Weighted clusters for a Kitaev–Heisenberg-type model on the hyperhoneycomb lattice, K = (1, 1, 1, 1), J = 0.5

Spins 1/2 with Pauli matrices σ = (X, Y, Z) sit on the infinite hyperhoneycomb lattice (the three-coordinated net (10,3)-b). Its 3D cell has twelve sites (A1 to A4, B1 to B4, C1 to C4), and C4(0,0,1) is C4 shifted by (0,0,1) cells. Each cell's 18 bonds form four symmetry classes:
class 1, K₁ = 1: x-bonds A1–B1, A2–B2, A3–B3, A4–B4 (making dimers)
class 2, K₂ = 1: x-bonds C1–C4(0,0,1), C2–C3 (making dimers)
class 3, K₃ = 1: y-bonds A1–A2, A3–A4; z-bonds A1–A2(0,1,0), A3–A4(1,0,0) (making chains)
class 4, K₄ = 1: y-bonds B1–C1, B2–C2(1,0,0), B3–C3, B4–C4(0,1,0); z-bonds B1–C1(1,0,0), B2–C2, B3–C3(0,1,0), B4–C4 (making chains)
H = Σ K σᵞᵢσᵞⱼ + J Σ σᵢ·σⱼ counts each bond once, with J = 0.5. Here γ is the bond's own axis. Bound the ground-state energy per site, e.

Bounds are rounded outwards (lower ones down, upper ones up). Unless stated otherwise, gaps and percentages come from the printed numbers.

Let k₁, k₂, k₃, k₄ be the means of ⟨σᵞσᵞ⟩ over each class and c₁, c₂, c₃, c₄ those of ⟨σ·σ⟩ over each class. Then e = (1/3)k₁ + (1/6)k₂ + (1/3)k₃ + (2/3)k₄ + (1/6)c₁ + (1/12)c₂ + (1/6)c₃ + (1/3)c₄. A symmetry that permutes the bonds' axes permutes X, Y and Z with them, by a rotation that includes time reversal if the permutation is odd. One bond is diagonal in Bell states, with levels −2.5, −0.5, 1.5, 1.5. Term by term, e ≥ −(3/2) × 2.5 = −3.7500.

Any state bounds e from above. These repeat a unit along the given cell vectors, perhaps with commuting or disjoint gates on top, so that interval arithmetic can evaluate them on the infinite lattice.
optimized unit | repeated by | e ≤
twelve unentangled spins | (1,0,0) (0,1,0) (0,0,1) | −1.25 + 10⁻⁶
twelve spins with 18 commuting gates exp(−iθSᶻSᶻ), one a bond, in local axes | (1,0,0) (0,1,0) (0,0,1) | −1.7382
two 12-site clusters | (1,1,0) (1,−1,0) (0,0,1) | −1.6561
two 12-site clusters joined by five 4-site and one 3-site gate | (1,1,0) (1,0,−1) (1,−1,0) | −1.7929

For Anderson's cluster bound, spread one cell's total couplings, 4 for k₁, 2 for k₂, 4 for k₃, 8 for k₄, 2 for c₁, 1 for c₂, 2 for c₃ and 4 for c₄, over the matching terms in a cluster, to make an operator W. Averaged over its symmetry copies, ⟨W⟩ = 12e in the ground state, so e ≥ λ/12 for its lowest eigenvalue λ. The weights can be tuned, and other terms added with weights that cancel over equivalent places, since neither changes that average. These are four of 32 clusters tried with tuned weights, each the best trade-off of bound and simplicity in its size range, except IV, picked as a weaker contrast:
I, A1 with its three neighbours and four further sites: A1, B1, A2, A2(0,1,0), C1, C1(1,0,0), C4(0,0,1), C4(1,0,1)
II, B1 with its three neighbours and six further sites: B1, A1, C1, C1(1,0,0), A2, A2(0,1,0), C4(0,0,1), C4(1,0,1), B1(1,0,0), B1(−1,0,0)
III, a class-4 bond with its four neighbours and five further sites: B1, C1, B1(−1,0,0), C1(1,0,0), A1, C4(0,0,1), A1(−1,0,0), C4(1,0,1), A2, A2(0,1,0), B1(1,0,0)
IV, B1 with two of its three neighbours and eight further sites: B1, C1, C1(1,0,0), C4(0,0,1), C4(1,0,1), B1(1,0,0), B1(−1,0,0), A1(1,0,0), A1(−1,0,0), A2(1,0,0), A2(−1,1,0)

The table has certified lower bounds on e, with the number of free weights in brackets. The gap is from a row's best bound to the best trial state's energy, relative to that energy's magnitude, 1.7929.
cluster | sites | bonds by class | equal weights | tuned weights | added pair terms | gap | seconds
I | 8 | 1+2+2+2 | −2.0656 | none free | −2.0644 (1) | 15% | <0.1
II | 10 | 1+2+2+4 | −2.0584 | −1.9643 (2) | −1.9450 (9) | 8.5% | 0.6
III | 11 | 2+2+2+4 | −2.1280 | −1.9627 (12) | −1.9418 (92) | 8.3% | 18
IV | 11 | 2+2+2+4 | −2.2052 | −2.2039 (2) | −2.1914 (10) | 22% | 2
On III, tuned weights close 49% of the gap from −2.1280 and added pair terms 6.2%. The 10 sites of II beat the 11 of IV by 0.2464.

Number the sites of II from 1 to 10. Each row's terms share its weight evenly.
for | terms | equal weight | mean in a ground state of that W | tuned weight
k₁ | 1–2 | 4 | −0.661 | 4
k₂ | 3–7, 4–8 | 2 | −0.361 | 2
k₃ | 2–5, 2–6 | 4 | −0.505 | 4
k₄ | 1–3, 1–4 | 4 | −0.371 | 6.2
k₄ | 3–10, 4–9 | 4 | −0.812 | 1.8
c₁ | 1–2 | 2 | −2.065 | 2
c₂ | 3–7, 4–8 | 1 | −1.162 | 1
c₃ | 2–5, 2–6 | 2 | −1.319 | 2
c₄ | 1–3, 1–4 | 2 | −0.957 | 2.9
c₄ | 3–10, 4–9 | 2 | −2.369 | 1.1
Equal weights let c₄ be −2.369 on 3–10 but −0.957 on the equivalent 1–3. Tuning gives these two terms the weights 0.55 and 1.5, and both means become −1.503 in a mixture of the tuned W's lowest states. With these rounded weights, interval Cholesky factorization proves W ≥ −23.5709, so e ≥ −1.9643.

That optimum still tells apart operators that the lattice makes equivalent. Added terms equalize the sets (a), (b) and (c) in turn, each the best of up to four tried, using three of the seven further free weights.
set | added terms | mean just before its turn | weight
(a) | Y₁Y₇, Z₁Z₈ | 0.306 | −1.4
(a) | Y₈Y₉, Z₇Z₁₀ | 0.422 | 1.4
(b) | Y₃Y₇, Z₄Z₈ | −0.562 | −2.1
(b) | Y₄Y₈, Z₃Z₇ | −0.492 | 2.1
(c) | X₁X₇, X₁X₈ | 0.298 | −0.6
(c) | X₈X₉, X₇X₁₀ | 0.495 | 0.6
The ten earlier weights are now 4, 2, 4, 6.4, 1.6, 2, 1, 2, 2.8, 1.2. With this rounding, W ≥ −23.4614, so e ≥ −1.9552, a gain of 0.0091. With unrounded weights, the three steps bring 15%, 38% and 47% of the gain. The table's −1.9450 comes from a separate certificate, with all nine free weights tuned to seven decimals.

The best lower bound is the table's entry for III with added pair terms, whose certificate isn't printed. So −1.9418 ≤ e ≤ −1.7929, which is 0.5429 to 0.6918 below the unentangled state's −1.25.
uncertified mean | optimum of cluster III | best trial state | difference × coefficient in e
k₁ | −0.5349 | −0.3980 | 0.0456
k₂ | −0.5594 | −0.3943 | 0.0275
k₃ | −0.5503 | −0.5326 | 0.0059
k₄ | −0.5151 | −0.5297 | −0.0097
c₁ | −1.4676 | −1.4890 | −0.0036
c₂ | −1.3885 | −1.4944 | −0.0088
c₃ | −1.6535 | −1.3900 | 0.0439
c₄ | −1.5226 | −1.3788 | 0.0479
The last column adds up to 0.1487, which differs from cluster III's gap of 0.1489 owing to rounding.

Retuning cluster III, without added terms, at other values of J gives these bounds, beside some of its uncertified means:
J | e ≥ | c₁ | c₂ | c₃ | c₄
−0.1 | −0.8825 | 0.48 | 0.56 | 0.38 | 0.36
0.1 | −1.0466 | −1.53 | −1.54 | −1.54 | −1.46
0.3 | −1.5023 | −1.55 | −1.57 | −1.58 | −1.49
0.7 | −2.4252 | −1.53 | −1.53 | −1.62 | −1.52
0.9 | −2.8889 | −1.52 | −1.52 | −1.63 | −1.53
1.3 | −3.8181 | −1.52 | −1.51 | −1.64 | −1.53
Used as a trial state at another J, the original ground state has energy e + ((1/3)c₁ + (1/6)c₂ + (1/3)c₃ + (2/3)c₄)(J − 0.5), which can't be below that row's bound. Since e ≤ −1.7929, J = 1.3 gives (1/3)c₁ + (1/6)c₂ + (1/3)c₃ + (2/3)c₄ ≥ (−3.8181 + 1.7929)/0.8 ≥ −2.532 and J = 0.1 gives (1/3)c₁ + (1/6)c₂ + (1/3)c₃ + (2/3)c₄ ≤ (−1.0466 + 1.7929)/(−0.4) ≤ −1.865.